H₆⁵⁺ as a chain of three pairs: a lower bound from the local energy of a combination of Slater functions

An electron moves around these fixed nuclei, with positions (x, y, z) in bohr:
  1: charge 1 at (0, 0, −4.64)
  2: charge 1 at (0, 0, −3.04)
  3: charge 1 at (0, 0, −0.8)
  4: charge 1 at (0, 0, 0.8)
  5: charge 1 at (0, 0, 3.04)
  6: charge 1 at (0, 0, 4.64)
E is the ground-state energy. In atomic units, without the constant repulsion between the nuclei, H = −∇²/2 + V, where V is the sum over the nuclei of −(charge)/(distance from the nucleus). Write Δ for ∇².
A variational calculation with many Gaussians gives E ≈ −2.3623 (computed). The task is to prove a lower bound without a basis set.

Terms that are alike share a coefficient, and are written as sums:
  Σ is over all the nuclei
  Σ_A is over nuclei 1 and 6
  Σ_B is over nuclei 2 and 5
  Σ_C is over nuclei 3 and 4
  Σ_K is over the pairs (1, 2) and (6, 5), 1.6 apart
  Σ_L is over the pair (3, 4), 1.6 apart
  Σ_M is over the pairs (2, 3) and (5, 4), 2.2 apart
Inside a sum, a is the electron's distance from the first nucleus and b from the second. So |∇a| = 1 and Δa = 2/a, and c = ∇a·∇b is the cosine of the angle between the directions to the two nuclei. Also r² = x² + y² + z².

For a positive function P, which may have cusps but no kink across a surface, the local energy of φ = P is
  W = Hφ/φ = V − ΔP/(2P).
For any state ψ, integration by parts gives ⟨ψ|H − W|ψ⟩ = ∫|∇ψ − ψ∇φ/φ|²/2 ≥ 0, so E ≥ inf W (Barta's inequality). If P is a linear combination of fixed functions, W ≥ a given bound is one linear constraint on the coefficients for each point, so the best bound comes from linear programs, and needs no integrals. Only a few constraints are active. Adding a multiple of f to P changes W at the rate ((V − W)f − Δf/2)/P. The sum of these rates, weighted by the active constraints' Lagrange multipliers, is the rate at which the best bound starts to change, so it gives the coefficient's sign. The exception is an f that outgrows P far away, as a negative coefficient would then make P negative. Limits are for ε → 0⁺. Where W diverges, the constraint is that its leading coefficient is not negative, and the rates are those of that coefficient. The rates use the printed coefficients. Multipliers and optimized values are only computed. The multipliers add up to 1, apart from those where W diverges, and negligible ones are left out. “Proved” means that P > 0 and W ≥ the bound were verified for all configurations by interval arithmetic on boxes, with 1/r as a coordinate far away, and with each pole bounded through its coefficient. Proved bounds are rounded down, and the gaps and their percentages come from the bounds and E as printed.

Far away, W tends to −k²/2 if P falls off as exp(−kr), so the bound can only approach E if k ≤ √(−2E) ≈ 2.17. Start with equal orbitals on all the nuclei, P = Σ(exp(−2a)). At a nucleus, W has a pole with coefficient 2/P minus the charge. For one nucleus of each kind:
  nucleus 1: P ≈ 1.041, coefficient 0.921
  nucleus 2: P ≈ 1.053, coefficient 0.899
  nucleus 3: P ≈ 1.053, coefficient 0.899
No pole is negative, and E ≥ −3.14 is proved, which leaves a gap of 0.78 to the computed E. W is lowest at (0, 0, 1.9), 1.1 from nuclei 4 and 5, which is constraint (1).

Each new term comes from a scan of simple ones, with exponents and constants sized from the variational calculation. Every candidate in turn is added, with all the coefficients roughly optimized, and is set aside if that fails or makes them very large. One of the rest is picked by how close its bound comes to the computed E, with a penalty for a long formula. The other candidates shown are sampled afterwards, favouring those that gain, but leaving out any that beat it or nearly tie. Pairs of the candidates shown are tried too, though some may be skipped. A pair is kept only if it looks clearly better than those tried that include the term picked and have no tiny coefficient. The search also tries dropping a term that it added earlier. These tries are reported only when they are adopted.

Round 1. About 100 candidates are tried for a term βf, including these:
  f = Σ_M((a + b)² exp(−a − b)), Δf = Σ_M((4(a + b)/a − 2(a + b)²/a + 4(a + b)/b − 2(a + b)²/b + 4(1 + c) − 8(1 + c)(a + b) + 2(1 + c)(a + b)²) exp(−a − b)). It outgrows P far away, so β ≥ 0.
  f = Σ_M(exp(−a − b)/(a + b)), Δf = Σ_M((−2/(a(a + b)) − 2/(b(a + b)) + 2(1 + c)/(a + b) − 2/(a(a + b)²) − 2/(b(a + b)²) + 4(1 + c)/(a + b)² + 4(1 + c)/(a + b)³) exp(−a − b)).
  f = Σ_M(exp(−1.6a − 0.4b)), Δf = Σ_M((−3.2/a − 0.8/b + 0.16(17 + 8c)) exp(−1.6a − 0.4b)).
  f = Σ_B(a exp(−2a)), Δf = Σ_B((2/a − 8 + 4a) exp(−2a)). It outgrows P far away, so β ≥ 0.
  f = Σ_C(exp(−2a)/(3 + a)), Δf = Σ_C((−4/(a(3 + a)) + 4/(3 + a) − 2/(a(3 + a)²) + 4/(3 + a)² + 2/(3 + a)³) exp(−2a)).
  f = Σ_M(a exp(−2b)), Δf = Σ_M((2/a − 4a/b + 4a − 4c) exp(−2b)). It outgrows P far away, so β ≥ 0.
  f = Σ_C(a exp(−2a)), Δf = Σ_C((2/a − 8 + 4a) exp(−2a)). It outgrows P far away, so β ≥ 0.
With all the coefficients optimized again:
  f | rate at (1) | best β | bound
  Σ_M((a + b)² exp(−a − b)) | 1.0 | 1.2 | −3.05
  Σ_M(exp(−a − b)/(a + b)) | 0.61 | 0.032 | −3.11
  Σ_M(exp(−1.6a − 0.4b)) | 0.61 | 0.033 | −3.11
  Σ_B(a exp(−2a)) | 0.52 | 0.037 | −3.11
  Σ_C(exp(−2a)/(3 + a)) | −0.036 | −2.2 | −3.03
  Σ_M(a exp(−2b)) | −1.5 | no gain (meaning under about 1% of what is left to gain)
  Σ_C(a exp(−2a)) | 0.56 | 0.89 | −2.89
Keep Σ_C(a exp(−2a)), so that P = Σ(exp(−2a)) + β Σ_C(a exp(−2a)).
With β = 0.88, E ≥ −2.89 is proved, which leaves a gap of 0.53.
At the optimum, the active constraints are:
  (1) (0, 0, 2.09), 0.95 from nucleus 5: multiplier 1
  (2) (ε, 0, 0.8), on nucleus 4: the coefficient of 1/ε in W, multiplier 0.13

Round 2. About 100 candidates are tried for a term γf, including these:
  f = Σ_A(a² exp(−2a)), Δf = Σ_A((6 − 12a + 4a²) exp(−2a)). It outgrows P far away, so γ ≥ 0.
  f = Σ_M((a + b) exp(−a − b)), Δf = Σ_M((2/a + 2/b − 8 − 2a/b − 2b/a + 2a + 2b − 4c + 2ac + 2bc) exp(−a − b)).
  f = Σ_L(exp(−2a − b) + exp(−a − 2b)), Δf = Σ_L((−4/a − 2/b + 5 + 4c) exp(−2a − b) + (−2/a − 4/b + 5 + 4c) exp(−a − 2b)).
  f = Σ_B(a exp(−6a)), Δf = Σ_B((2/a − 24 + 36a) exp(−6a)).
  f = Σ_C(a exp(−3a)), Δf = Σ_C((2/a − 12 + 9a) exp(−3a)).
  f = Σ_B(a exp(−2a)).
  f = Σ_L(exp(−a − b)/(a + b)), Δf = Σ_L((−2/(a(a + b)) − 2/(b(a + b)) + 2(1 + c)/(a + b) − 2/(a(a + b)²) − 2/(b(a + b)²) + 4(1 + c)/(a + b)² + 4(1 + c)/(a + b)³) exp(−a − b)).
With all the coefficients optimized again:
  f | rates at (1), (2) | weighted sum | best γ | bound
  Σ_A(a² exp(−2a)) | −0.016, −0.0067 | −0.017 | no gain
  Σ_M((a + b) exp(−a − b)) | 0.71, −0.12 | 0.69 | 0.13 | −2.84
  Σ_L(exp(−2a − b) + exp(−a − 2b)) | −0.042, 0.18 | −0.019 | no gain
  Σ_B(a exp(−6a)) | −0.063, −0.0000030 | −0.063 | −2.5 | −2.76
  Σ_C(a exp(−3a)) | −0.043, −0.91 | −0.16 | −0.95 | −2.84
  Σ_B(a exp(−2a)) | 0.47, −0.025 | 0.47 | 0.45 | −2.73
  Σ_L(exp(−a − b)/(a + b)) | −0.020, 0.070 | −0.011 | no gain
Keep Σ_B(a exp(−2a)), so that P = Σ(exp(−2a)) + β Σ_C(a exp(−2a)) + γ Σ_B(a exp(−2a)).
With γ = 0.5 and β = 0.87, E ≥ −2.74 is proved, which leaves a gap of 0.38.
At the optimum, the active constraints are:
  (1) (0, 0, 0), 0.80 from nuclei 3 and 4: multiplier 0.86
  (2) (0, 0, 2), 1.0 from nucleus 5: multiplier 0.14
  (3) (ε, 0, 0.8), on nucleus 4: the coefficient of 1/ε in W, multiplier 0.26

Round 3. About 100 candidates are tried for a term δf, including these:
  f = Σ_M((a + b) exp(−a − b)).
  f = Σ_C(a² exp(−3a)), Δf = Σ_C((6 − 18a + 9a²) exp(−3a)).
  f = z² exp(−2√(1 + r²))/(1 + r²), Δf = (2/(1 + r²) − 14z²/((1 + r²)√(1 + r²)) − 14z²/(1 + r²)² + 4r²z²/(1 + r²)² + 10r²z²/((1 + r²)²√(1 + r²)) + 8r²z²/(1 + r²)³) exp(−2√(1 + r²)).
  f = Σ_L(exp(−a − b)/(a + b)).
With all the coefficients optimized again:
  f | rates at (1), (2), (3) | weighted sum | best δ | bound
  Σ_M((a + b) exp(−a − b)) | −0.15, 0.50, −0.12 | −0.090 | −0.18 | −2.72
  Σ_C(a² exp(−3a)) | 0.20, 0.068, −0.019 | 0.18 | 0.96 | −2.62
  z² exp(−2√(1 + r²))/(1 + r²) | −0.19, 0.0021, −0.027 | −0.17 | −0.51 | −2.65
  Σ_L(exp(−a − b)/(a + b)) | 0.58, −0.022, 0.070 | 0.51 | 0.17 | −2.65
Keep Σ_C(a² exp(−3a)), so that P = Σ(exp(−2a)) + β Σ_C(a exp(−2a)) + γ Σ_B(a exp(−2a)) + δ Σ_C(a² exp(−3a)).
With δ = 0.9, γ = 0.8 and β = 0.68, E ≥ −2.63 is proved, which leaves a gap of 0.27.

Round 4. So far k = 2. Try other values in P = Σ(exp(−ka)) + β Σ_C(a exp(−ka)) + γ Σ_B(a exp(−ka)) + δ Σ_C(a² exp(−3a)), optimizing the coefficients for each:
  k = 1.5: −2.656
  k = 1.7: −2.641
  k = 1.8: −2.636
  k = 2: −2.620
  k = 2.1: −2.653
So k stays at 2.

Round 5. About 100 candidates are tried for a term ηf, including these:
  f = Σ_K(exp(−2a)/(1 + b)), Δf = Σ_K((−4/(a(1 + b)) + 4/(1 + b) − 2/(b(1 + b)²) + 4c/(1 + b)² + 2/(1 + b)³) exp(−2a)).
  f = Σ_M(exp(−0.4a − 1.6b)), Δf = Σ_M((−0.8/a − 3.2/b + 0.16(17 + 8c)) exp(−0.4a − 1.6b)).
  f = Σ_L(exp(−a − b)/(a + b)).
  f = Σ_M(exp(−2a − b)), Δf = Σ_M((−4/a − 2/b + 5 + 4c) exp(−2a − b)).
  f = exp(−2√(1 + r²)), Δf = (4r²/(1 + r²) + 2r²/((1 + r²)√(1 + r²)) − 6/√(1 + r²)) exp(−2√(1 + r²)).
  f = Σ_A(exp(−2a)), Δf = Σ_A((4 − 4/a) exp(−2a)).
With all the coefficients optimized again:
  f | best η | bound
  Σ_K(exp(−2a)/(1 + b)) | no gain
  Σ_M(exp(−0.4a − 1.6b)) | −0.083 | −2.616
  Σ_L(exp(−a − b)/(a + b)) | 0.053 | −2.602
  Σ_M(exp(−2a − b)) | no gain
  exp(−2√(1 + r²)) | 0.082 | −2.605
  Σ_A(exp(−2a)) | no gain
Keep Σ_L(exp(−a − b)/(a + b)), so that P = Σ(exp(−2a)) + β Σ_C(a exp(−2a)) + γ Σ_B(a exp(−2a)) + δ Σ_C(a² exp(−3a)) + η Σ_L(exp(−a − b)/(a + b)).
With η = 0.05, δ = 0.87, γ = 0.9 and β = 0.7, E ≥ −2.61 is proved, which leaves a gap of 0.25.
At the optimum, the active constraints are:
  (1) (0, 0, 3.91), 0.73 from nucleus 6: multiplier 0.863
  (2) (0, 0, 1.95), 1.1 from nucleus 5: multiplier 0.09
  (3) (2.3, 0, 0), 2.4 from nuclei 3 and 4: multiplier 0.04
  (4) (0, 0, 0), 0.80 from nuclei 3 and 4: multiplier 0.007
  (5) (ε, 0, 3.04), on nucleus 5: the coefficient of 1/ε in W, multiplier 0.16

Round 6. About 100 candidates are tried for a term ζf, including these:
  f = Σ_B(exp(−6a)), Δf = Σ_B((36 − 12/a) exp(−6a)).
  f = Σ_L(exp(−2a − b) + exp(−a − 2b)).
  f = Σ_B(a² exp(−6a)), Δf = Σ_B((6 − 36a + 36a²) exp(−6a)).
  f = Σ_M((a + b) exp(−a − b)).
  f = Σ_C(exp(−2a)/(3 + a)).
  f = Σ_K(ab exp(−a − b)), Δf = Σ_K((2a/b + 2b/a − 4a − 4b + 2c + 2ab − 2ac − 2bc + 2abc) exp(−a − b)). It outgrows P far away, so ζ ≥ 0.
With all the coefficients optimized again:
  f | best ζ | bound
  Σ_B(exp(−6a)) | 0.14 | −2.565
  Σ_L(exp(−2a − b) + exp(−a − 2b)) | −1.9 | −2.598
  Σ_B(a² exp(−6a)) | −3.8 | −2.556
  Σ_M((a + b) exp(−a − b)) | no gain
  Σ_C(exp(−2a)/(3 + a)) | no gain
  Σ_K(ab exp(−a − b)) | no gain
Keep Σ_B(a² exp(−6a)), so that P = Σ(exp(−2a)) + β Σ_C(a exp(−2a)) + γ Σ_B(a exp(−2a)) + δ Σ_C(a² exp(−3a)) + η Σ_L(exp(−a − b)/(a + b)) + ζ Σ_B(a² exp(−6a)).
With ζ = −3.8, η = 0.2, δ = 0.5, γ = 0.9 and β = 0.86, E ≥ −2.562 is proved, which leaves a gap of 0.20.
The search went further, but those steps are left out, as each gained little or was not proved.

In all, P = Σ(exp(−2a)) + 0.86 Σ_C(a exp(−2a)) + 0.9 Σ_B(a exp(−2a)) + 0.5 Σ_C(a² exp(−3a)) + 0.2 Σ_L(exp(−a − b)/(a + b)) − 3.8 Σ_B(a² exp(−6a))
gives E ≥ −2.562. The gap is 8.5% of the binding energy, −E.